Ising model on the kagome bilayer, with J₁, J₁′, J₂, Y and h

The infinite kagome bilayer consists of the integer points (x, y, z) with z = 0 or 1, and x and y not both even, with metric R² = x² + xy + y² + z². Each site has a spin σ = ±1, and H = Σ J σᵢσⱼ + Σ Y σᵢσⱼσₖσₗ − Σ h σᵢ, counting each pair once, with couplings labelled by symmetry class. Y acts on every image of the square (1,0,0), (0,1,0), (1,0,1), (0,1,1) (1 per site).

class | R² | example | pairs per site
1 | 1 | (1,0,0) to (0,1,0), Δz = 0 | 2
1′ | 1 | (1,0,0) to (1,0,1), Δz = ±1 | 1/2
2 | 2 | (0,1,0) to (1,0,1) | 2

Bound the ground-state energy per site, E₀, for (J₁, J₁′, J₂, Y, h) = (6, −2, 1, 1, 27), (4, −1, 1, −1, 1) and (−3, 2, −1, 1, 1).

With spatial averages M = ⟨σ⟩, C = ⟨σᵢσⱼ⟩ and U = ⟨σᵢσⱼσₖσₗ⟩, the energy per site is E = 2J₁C₁ + (1/2)J₁′C₁′ + 2J₂C₂ + YU − hM. An inequality that holds in every state of a small cluster can be averaged over all the cluster's symmetry images. That makes it a linear constraint on these moments in any configuration, periodic or not. Below, a, b, c, … are the values on a cluster's sites, in order, and brackets give the classes of their pairs. Each step adds a constraint that the last optimum violates, and minimizes E again. The steps were picked from a wider search, with the final certificate known.

For (6, −2, 1, 1, 27), E = −27M + 12C₁ − C₁′ + 2C₂ + U. Term by term, E ≥ −43 at the moments (M, C₁, C₁′, C₂, U) = (1, −1, 1, −1, −1).
On the pair a (1,0,0), b (0,1,0) [in class 1], L₁ = ⟨(1−a)(1−b)⟩ = 1 − 2M + C₁ ≥ 0. It was −2 at the last optimum; now linear programming gives E ≥ −19 at (1, 1, 1, −1, −1).
On (0,1,0), (1,0,1) [in class 2], L₂ = ⟨(1−a)(1−b)⟩ = 1 − 2M + C₂ ≥ 0. It was −2; now E ≥ −16 at (0, −1, 1, −1, −1).
On the equilateral triangle a (1,0,0), b (0,1,0), c (1,1,0) [all pairs in class 1], ⟨(a+b+c)²⟩ = 3 + 6C₁ ≥ 1, as the sum is odd, so L₃ = 1 + 3C₁ ≥ 0. It was −2; now E ≥ −47/3 at (1/3, −1/3, 1, −1/3, −1).
On the square a (1,0,0), b (0,1,0), c (1,0,1), d (0,1,1) [ab, cd in class 1; ac, bd in 1′; ad, bc in 2; abcd in U], ⟨(1−a)(1−b)(1+c)(1+d) + (1+a)(1+b)(1−c)(1−d)⟩ = 2 + 4C₁ − 4C₁′ − 4C₂ + 2U, so L₄ = 1 + 2C₁ − 2C₁′ − 2C₂ + U ≥ 0. It was −2; now E ≥ −44/3 at (1/3, −1/3, 0, −1/3, −1).
On the sites of L₄, ⟨(1−a)(1−b)(1−c)(1−d) + (1+a)(1+b)(1+c)(1+d)⟩ = 2 + 4C₁ + 4C₁′ + 4C₂ + 2U, so L₅ = 1 + 2C₁ + 2C₁′ + 2C₂ + U ≥ 0. It was −4/3; now E ≥ −29/2 at (1/2, 0, 0, 0, −1).
On a (1,0,0), b (0,1,0), c (1,1,0), d (1,0,1), e (0,1,1) [ab, ac, bc, de in 1; ad, be in 1′; ae, bd, cd, ce in 2], ⟨(a+b+c+d+e−2)²⟩ = 9 − 20M + 8C₁ + 4C₁′ + 8C₂ ≥ 1, so L₆ = 2 − 5M + 2C₁ + C₁′ + 2C₂ ≥ 0. It was −1/2; now E ≥ −43/3 at (2/3, 1/3, 0, 1/3, −1).
On (1,0,0), (1,0,1) [in class 1′], L₇ = ⟨(1−a)(1−b)⟩ = 1 − 2M + C₁′ ≥ 0. It was −1/3; now E ≥ −71/5 at (3/5, 1/5, 1/5, 1/5, −3/5).
On a (1,0,0), b (0,1,0), c (1,1,0), d (1,0,1), e (0,1,1), f (1,1,1) [ab, ac, bc, de, df, ef in 1; ad, be, cf in 1′; ae, af, bd, bf, cd, ce in 2], ⟨(a+b+c+d+e+f−3)²⟩ = 15 − 36M + 12C₁ + 6C₁′ + 12C₂ ≥ 1, so L₈ = 7 − 18M + 6C₁ + 3C₁′ + 6C₂ ≥ 0. It was −4/5; now E ≥ −14 at (2/3, 1/3, 1/3, 1/3, −1/3).
The certificate is E + 14 = (17/2)L₁ + (5/2)L₂ + L₄ + (1/4)L₇ + (1/4)L₈, in which no term is negative. From above, a search of periodic cells suggests σ = −1 only where 2x + 2y + z ≡ 1 mod 4 (6-site cell). Per cell 4 of 12, 1 of 3 and 4 of 12 pairs are antiparallel, which matches the optimum, so E₀ = −14.
Relative to the ordering energy (a uniformly random configuration’s energy minus this one’s), 14, the gap went 207%, 36%, 14%, 12%, 4.8%, 3.6%, 2.4%, 1.4%, 0, and dropping one constraint reopens it to 20% (L₁), 12% (L₂), 12% (L₄), 1.2% (L₇) or 1.4% (L₈). For general couplings the multipliers are (h − J₁′ − 4J₂ − 8Y)/2 on L₁, (h − 4J₁ − J₁′)/2 on L₂, Y on L₄, (J₁′ + 4Y + h − 4J₁ − 4J₂)/4 on L₇ and (4J₁ + J₁′ + 4J₂ + 4Y − h)/12 on L₈. Varying J₂ alone, the proof holds for 1/4 ≤ J₂ ≤ 5/4. Below 1/4 the structure is beaten by σ = +1 everywhere, with moments (1, 1, 1, 1, 1). Above 5/4 it is beaten by σ = −1 only where y ≡ 0 mod 2 (6-site cell), with moments (1/3, −1/3, 1, −1/3, 1).

For (4, −1, 1, −1, 1), E = −M + 8C₁ − (1/2)C₁′ + 2C₂ − U. With L₁ to L₈, E ≥ −37/6 at (0, −1/3, 1, −1, 1).
On (1,0,0), (0,1,0), (1,1,1) [ab in 1; ac, bc in 2], (a+b+c)² ≥ 1 gives L₉ = 1 + C₁ + 2C₂ ≥ 0. It was −4/3; now E ≥ −31/6 at (1/3, −1/3, 1, −1/3, 1).
The certificate is E + 31/6 = (1/2)L₁ + (13/6)L₃ + L₉ + (1/2)(1 − C₁′) + (1 − U). Take σ = −1 only where y ≡ 0 mod 2 (6-site cell). Per cell 8 of 12, 0 of 3 and 8 of 12 pairs are antiparallel, which matches the optimum, so E₀ = −31/6.
Relative to the ordering energy, 31/6, the gap went 19%, 0, and dropping one constraint reopens it to 74% (L₃) or 19% (L₉). Dropping just L₁ costs nothing. As C₂ = −1/3 − (1/6)L₃ + (1/2)L₉, any configuration within ε of E₀ has −1/3 − (1/13)ε ≤ C₂ ≤ −1/3 + (1/2)ε.

For (−3, 2, −1, 1, 1), E = −M − 6C₁ + C₁′ − 2C₂ + U. With L₁ to L₉, E ≥ −10 at (0, 1, −1, 1, −1).
On (1,0,0), (0,1,0), (1,0,1) [ab in 1; ac in 1′; bc in 2], (a−b+c)² ≥ 1 gives L₁₀ = 1 − C₁ + C₁′ − C₂ ≥ 0. It was −2; now E ≥ −33/4 at (3/4, 1, 1/2, 1/2, −1).
On the sites of L₄, ⟨(1−a)(1+b)(1+c)(1−d) + (1+a)(1−b)(1−c)(1+d)⟩ = 2 − 4C₁ − 4C₁′ + 4C₂ + 2U, so L₁₁ = 1 − 2C₁ − 2C₁′ + 2C₂ + U ≥ 0. It was −2; now E ≥ −7 at (1, 1, 1, 1, 1).
The certificate is E + 7 = (3/8)L₄ + (1/2)L₇ + (5/2)L₁₀ + (5/8)L₁₁ + 3(1 − C₁). Take σ = +1 everywhere. Per cell 0 of 12, 0 of 3 and 0 of 12 pairs are antiparallel, which matches the optimum, so E₀ = −7.
Relative to the ordering energy, 7, the gap went 43%, 18%, 0, and dropping one constraint reopens it to 43% (L₁₀) or 18% (L₁₁). Dropping just L₄ or L₇ costs nothing. For general couplings the multipliers are (h − J₁′ − 4J₂)/8 on L₄, h/2 on L₇, (J₁′ + 4Y − h)/2 on L₁₀, (J₁′ + 4J₂ + 8Y − h)/8 on L₁₁ and h − 2J₁ − J₁′ − 2J₂ − 4Y on (1 − C₁). Varying h alone, the proof holds for 0 ≤ h ≤ 6.

The searches whose results were kept took 0.6 s.